Shooting with a truncated series for a Coulomb-plus-linear potential in three dimensions

(a) A particle in three dimensions has H = −∇² + V with V = 2r − 2/r (ħ²/2m = 1). E₀ is its lowest energy with angular momentum ℓ = 1. Enclose E₀ with a few terms of a Taylor series.
(b) As in (a), with V = 2r − 10/r.
(c) As in (a), with V = 2r − 16/r.

Bounds are rounded outwards (lower ones down, upper ones up). Gaps and percentages come from the rounded numbers as printed.

(a) Writing ψ = rYf(r), with Y a spherical harmonic, makes f a radial function in 5 dimensions, with ∇²f = f″ + 4f′/r and weight r⁴.

Solve (H − E)Pφ = 0 by a series P = Σcₙrⁿ with c₀ = 1, and cut it off, leaving (H − E)Pφ = Rφ. If P > 0 and R ≥ 0, Barta's inequality gives E₀ ≥ E. If R ≤ 0 up to a first zero of P, then Pφ cut off there is a trial state, and E₀ ≤ E.

With E = 7/2 and φ = e^(−2r), n(n + 3)cₙ = (4n + 2)cₙ₋₁ − (15/2)cₙ₋₂ + 2cₙ₋₃. So c₁ = 6/4 = 3/2 and c₂ = (15 − 15/2)/10 = 3/4. Stopping there,
  P = 3r²/4 + 3r/2 + 1 > 0
  R = 3r³/2 − 21r²/8 + 5r/4 = (3/2)r(r − 7/8)² + 13r/128 ≥ 0
so E₀ ≥ 7/2 = 3.5.

With E = 15/4 and φ = e^(−3r/2), n(n + 3)cₙ = (3n + 1)cₙ₋₁ − 6cₙ₋₂ + 2cₙ₋₃. So c₁ = 4/4 = 1, c₂ = (7 − 6)/10 = 1/10, c₃ = (1 − 6 + 2)/18 = −1/6, c₄ = (−13/6 − 3/5 + 2)/28 = −23/840 and c₅ = (−46/105 + 1 + 1/5)/40 = 2/105. Stopping there,
  P = 2r⁵/105 − 23r⁴/840 − r³/6 + r²/10 + r + 1 = (r − 3)²(2r³/105 + 73r²/840 + 11r/60 + 1/9) + 773r²/2520 + r/60 > 0
  R = 4r⁶/105 − 71r⁵/420 + 27r⁴/140 = (4/105)r⁴(r − 9/4)² + r⁵/420 ≥ 0
so E₀ ≥ 15/4 = 3.75.

With E = 21/5 and φ = e^(−2r), n(n + 3)cₙ = (4n + 2)cₙ₋₁ − (41/5)cₙ₋₂ + 2cₙ₋₃. So c₁ = 6/4 = 3/2, c₂ = (15 − 41/5)/10 = 17/25, c₃ = (238/25 − 123/10 + 2)/18 = −13/300 and c₄ = (−39/50 − 697/125 + 3)/28 = −839/7000. Stopping there,
  P(4) = 1 + 6 + 272/25 − 208/75 − 26848/875 < 0
  −R = 839r⁵/3500 − 94097r⁴/105000 + 2419r³/2625 = (839/3500)r³(r − 9/5)² + r³(38023/262500 − 697r/21000) ≥ 0 up to r = 4
so E₀ ≤ 21/5 = 4.2.

So 3.75 ≤ E₀ ≤ 4.20, a gap of 19% of the kinetic energy (2.31). Numerically (uncertified) E₀ ≈ 3.948. On the same scale the lower bounds 3.50 and 3.75 miss it by 19% and 8.6%, and the upper by 11%.

(b) With E = −23/5 and φ = e^(−7r/2), n(n + 3)cₙ = (7n − 3)cₙ₋₁ − (153/20)cₙ₋₂ + 2cₙ₋₃. So c₁ = 4/4 = 1 and c₂ = (11 − 153/20)/10 = 67/200. Stopping there,
  P = 67r²/200 + r + 1 > 0
  R = 67r³/100 − 2251r²/4000 + 19r/50 = (67/100)r(r − 2/3)² + 3967r²/12000 + 37r/450 ≥ 0
so E₀ ≥ −23/5 = −4.6.

With E = −13/3 and φ = e^(−3r), n(n + 3)cₙ = (6n − 4)cₙ₋₁ − (14/3)cₙ₋₂ + 2cₙ₋₃. So c₁ = 2/4 = 1/2, c₂ = (4 − 14/3)/10 = −1/15 and c₃ = (−14/15 − 7/3 + 2)/18 = −19/270. Stopping there,
  P(4) = 1 + 2 − 16/15 − 608/135 < 0
  −R = 19r⁴/135 − 79r³/405 + 13r²/135 = (19/135)r²(r − 79/114)² + 2651r²/92340 ≥ 0 up to r = 4
so E₀ ≤ −13/3 < −4.333.

So −4.600 ≤ E₀ ≤ −4.333, a gap of 3.4% of the kinetic energy (7.89). Numerically (uncertified) E₀ ≈ −4.3918. On the same scale the lower bound misses it by 2.6%, and the upper by 0.75%.

(c) With E = −149/10 and φ = e^(−5r), n(n + 3)cₙ = (10n − 6)cₙ₋₁ − (101/10)cₙ₋₂ + 2cₙ₋₃. So c₁ = 4/4 = 1 and c₂ = (14 − 101/10)/10 = 39/100. Stopping there,
  P = 39r²/100 + r + 1 > 0
  R = 39r³/50 − 1939r²/1000 + 63r/50 = (39/50)r(r − 5/4)² + 11r²/1000 + 33r/800 ≥ 0
so E₀ ≥ −149/10 = −14.9.

With E = −74/5 and φ = e^(−4r), n(n + 3)cₙ = (8n − 8)cₙ₋₁ − (6/5)cₙ₋₂ + 2cₙ₋₃. So c₁ = 0/4 = 0, c₂ = (−6/5)/10 = −3/25, c₃ = (−48/25 + 2)/18 = 1/225 and c₄ = (8/75 + 18/125)/28 = 47/5250. Stopping there,
  P = 47r⁴/5250 + r³/225 − 3r²/25 + 1 = (r − 3)²(47r²/5250 + 458r/7875 + 1/9) + 587r²/15750 + 376r/2625 > 0
  R = 47r⁵/2625 − 73r⁴/39375 + 36r³/875 = (47/2625)r³(r − 3/2)² + 2042r⁴/39375 + 3r³/3500 ≥ 0
so E₀ ≥ −74/5 = −14.8.

With E = −147/10 and φ = e^(−4r), n(n + 3)cₙ = (8n − 8)cₙ₋₁ − (13/10)cₙ₋₂ + 2cₙ₋₃. So c₁ = 0/4 = 0 and c₂ = (−13/10)/10 = −13/100. Stopping there,
  P(4) = 1 − 52/25 < 0
  −R = 13r³/50 − 169r²/1000 + 2r/25 = (13/50)r(r − 13/40)² + 4203r/80000 ≥ 0 up to r = 4
so E₀ ≤ −147/10 = −14.7.

With E = −59/4 and φ = e^(−7r/2), n(n + 3)cₙ = (7n − 9)cₙ₋₁ + (5/2)cₙ₋₂ + 2cₙ₋₃. So c₁ = (−2)/4 = −1/2, c₂ = (−5/2 + 5/2)/10 = 0, c₃ = (−5/4 + 2)/18 = 1/24 and c₄ = (19/24 − 1)/28 = −5/672. Stopping there,
  P(4) = 1 − 2 + 8/3 − 40/21 < 0
  −R = 5r⁵/336 − 29r⁴/448 + 5r³/56 = (5/336)r³(r − 87/40)² + 677r³/35840 ≥ 0 up to r = 4
so E₀ ≤ −59/4 = −14.75.

So −14.800 ≤ E₀ ≤ −14.750, a gap of 0.29% of the kinetic energy (17.2). Numerically (uncertified) E₀ ≈ −14.7767. On the same scale the lower bounds −14.900 and −14.800 miss it by 0.72% and 0.14%, and the upper bounds −14.700 and −14.750 by 0.45% and 0.16%.